Order of two Bloch levels at k = (0, 1, 0) in a base-centred orthorhombic lattice with space group Cmme

A particle in the infinite continuum has H = −∇² + V, with

V = 1.5 C₁ + 2 C₂
C₁ = cos x sin y sin z
C₂ = cos x sin y sin 2z

The coordinates are the phases bᵢ·r of the conventional cell's reciprocal basis, so ∇² = ∂x² + 0.75∂y² + 1.25∂z², with energies in units of ħ²b₁²/2m. Reciprocal vectors G = (h, j, l) have integer entries with h + j even, and |G|² = h² + 0.75j² + 1.25l².

At Bloch vector k = (0, 1, 0), sector A is even under (x, y, z) → (−x, y, z) and (x + π, y, −z), and odd under (−x, −y, −z). Sector B is even under (−x, y, z), (−x, −y, −z) and (x + π, −y, z). Bound their lowest levels, E_A and E_B, and Δ = E_B − E_A.

Bounds are rounded outwards (lower ones down, upper ones up), and each term in a sum's upper bound is rounded up. Percentages and bounds on Δ come from the printed numbers.

Term by term V ≥ −(1.5×1 + 2×1) = −3.5, and subdividing the cell proves V ≥ v = −3.13.

Sector A has symmetrized waves of kinetic energy 0.75, 2, 2.25, …, of which five are needed.

function | kinetic energy t | mean square
f₁ = sin y | 0.75 | 1/2
f₂ = cos x sin z | 2.25 | 1/4
f₃ = cos x cos 2y sin z | 5.25 | 1/8
f₄ = cos x sin 2z | 6 | 1/4
f₅ = cos x cos 2y sin 2z | 9 | 1/8

C₁f₁ = (1/2) f₂ − (1/2) f₃
C₂f₁ = (1/2) f₄ − (1/2) f₅
Vf₁ = 0.75 f₂ − 0.75 f₃ + f₄ − f₅

So f₁ has energy θ = 0.75, and squared couplings (after normalization) w₂ = 0.75²/2 = 0.28125, w₃ = 0.75²/4 = 0.140625, w₄ = 1²/2 = 0.5 and w₅ = 1²/4 = 0.25. W = V − v is nonnegative with mean 3.13 in f₁, so Cauchy–Schwarz gives W ≥ |Wf₁⟩⟨Wf₁|/⟨f₁, Wf₁⟩ (Aronszajn). This rank-one term lifts the lowest level of −∇² + v from −2.38 to at least E, for any E between that and the next level, −1.13, at which Σ w/(t + v − E) ≤ 3.13²/(E + 2.38) − 3.13. At E = −1.14 the left side is 0.28125/0.26 + 0.140625/3.26 + 0.5/4.01 + 0.25/7.01 ≤ 1.082 + 0.044 + 0.125 + 0.036 = 1.287 and the right is at least 4.77, so E_A ≥ −1.14. V averages 0 in f₂, so f₁ + u f₂ has energy (0.75 + 0.75 u + 1.125 u²)/(1 + 0.5 u²), and u = −0.45 gives E_A ≤ 0.59.

Sector B starts at t = 0.75, 2, 4.75, …, of which three are needed.

function | t | mean square
g₁ = cos y | 0.75 | 1/2
g₂ = cos x sin 2y sin z | 5.25 | 1/8
g₃ = cos x sin 2y sin 2z | 9 | 1/8

C₁g₁ = (1/2) g₂
C₂g₁ = (1/2) g₃
Vg₁ = 0.75 g₂ + g₃

Here θ = 0.75, and w₂ = 0.75²/4 = 0.140625 and w₃ = 1²/4 = 0.25. Now W has mean 3.13, and E = −1.14 lies between −2.38 and −1.13. The sum is 0.140625/3.26 + 0.25/7.01 ≤ 0.044 + 0.036 = 0.080, against 3.13²/1.24 − 3.13 ≥ 4.77, so E_B ≥ −1.14. V averages 0 in g₂, so g₁ + u g₂ has energy (0.75 + 0.375 u + 1.3125 u²)/(1 + 0.25 u²), and u = −0.17 gives E_B ≤ 0.72.

So far −1.73 ≤ Δ ≤ 1.86, which leaves the order open. Now let P project on a sector's n functions of least kinetic energy, listed above or not. Ritz's upper bound ignores the rest. Schur's lower bound keeps the couplings to them, but lowers V to −3.13 among them. Aronszajn's lowers W = V + 3.13 ≥ 0 to WP(PWP)⁻¹PW, and also bounds the second level, which Temple's inequality needs.

sector | n | Ritz (upper) | Schur | Aronszajn | Temple | (upper − best lower)/splitting | time
A | 1 | 0.75 | −1.14 | −1.14 | no bound | 612% | 5 ms
A | 3 | 0.57 | 0.20 | 0.25 | −0.60 | 104% | 5 ms
A | 8 | 0.421 | 0.356 | 0.360 | 0.086 | 20% | 5 ms
A | 18 | 0.3797 | 0.3751 | 0.3752 | 0.3305 | 1.5% | 6 ms
A | 40 | 0.37616 | 0.37585 | 0.37585 | 0.37080 | 0.10% | 22 ms
A | 88 | 0.3758866 | 0.3758854 | 0.3758854 | 0.3758480 | 0.00039% | 20 ms
B | 1 | 0.75 | −1.14 | −1.14 | no bound | 612% | 5 ms
B | 3 | 0.75 | 0.59 | 0.61 | 0.36 | 45% | 4 ms
B | 7 | 0.718 | 0.665 | 0.668 | 0.499 | 16% | 5 ms
B | 16 | 0.68518 | 0.68472 | 0.68473 | 0.67977 | 0.15% | 6 ms
B | 37 | 0.684843 | 0.684796 | 0.684796 | 0.683984 | 0.015% | 8 ms
B | 83 | 0.68480177 | 0.68480161 | 0.68480161 | 0.68479683 | 5.2×10⁻⁵% | 17 ms

Hence 0.30891501 ≤ Δ ≤ 0.30891637, and A is lower. Among all the levels at this k (uncertified), E_A is band 1 and E_B is band 3.

First-order perturbation theory gives Δ = 0, missing the splitting. Second order gives 0.75 − 0.28125/1.5 − 0.140625/4.5 − 0.5/5.25 − 0.25/8.25 ≈ 0.4057 for A, which is provably too high, by about 9.7% of |Δ|. For B it gives 0.75 − 0.140625/4.5 − 0.25/8.25 ≈ 0.6884, which is provably too high, by about 1.2% of |Δ|.

Against E_A ≈ 0.3759, at n = 8 the Ritz value, 0.4207, is 0.0448 too high and the Schur bound, 0.3563, is 0.0196 too low. The omitted part of the state has mean kinetic energy 9.7 and mean potential −0.6 (uncertified), where the bound assumes −3.13. Giving every omitted function the least of their kinetic energies, 6.75, makes the Schur bound 0.2948, which multiplies its error by 4.1. Using the floor −3.5 instead makes the Schur bound 0.3520, which multiplies its error by 1.2.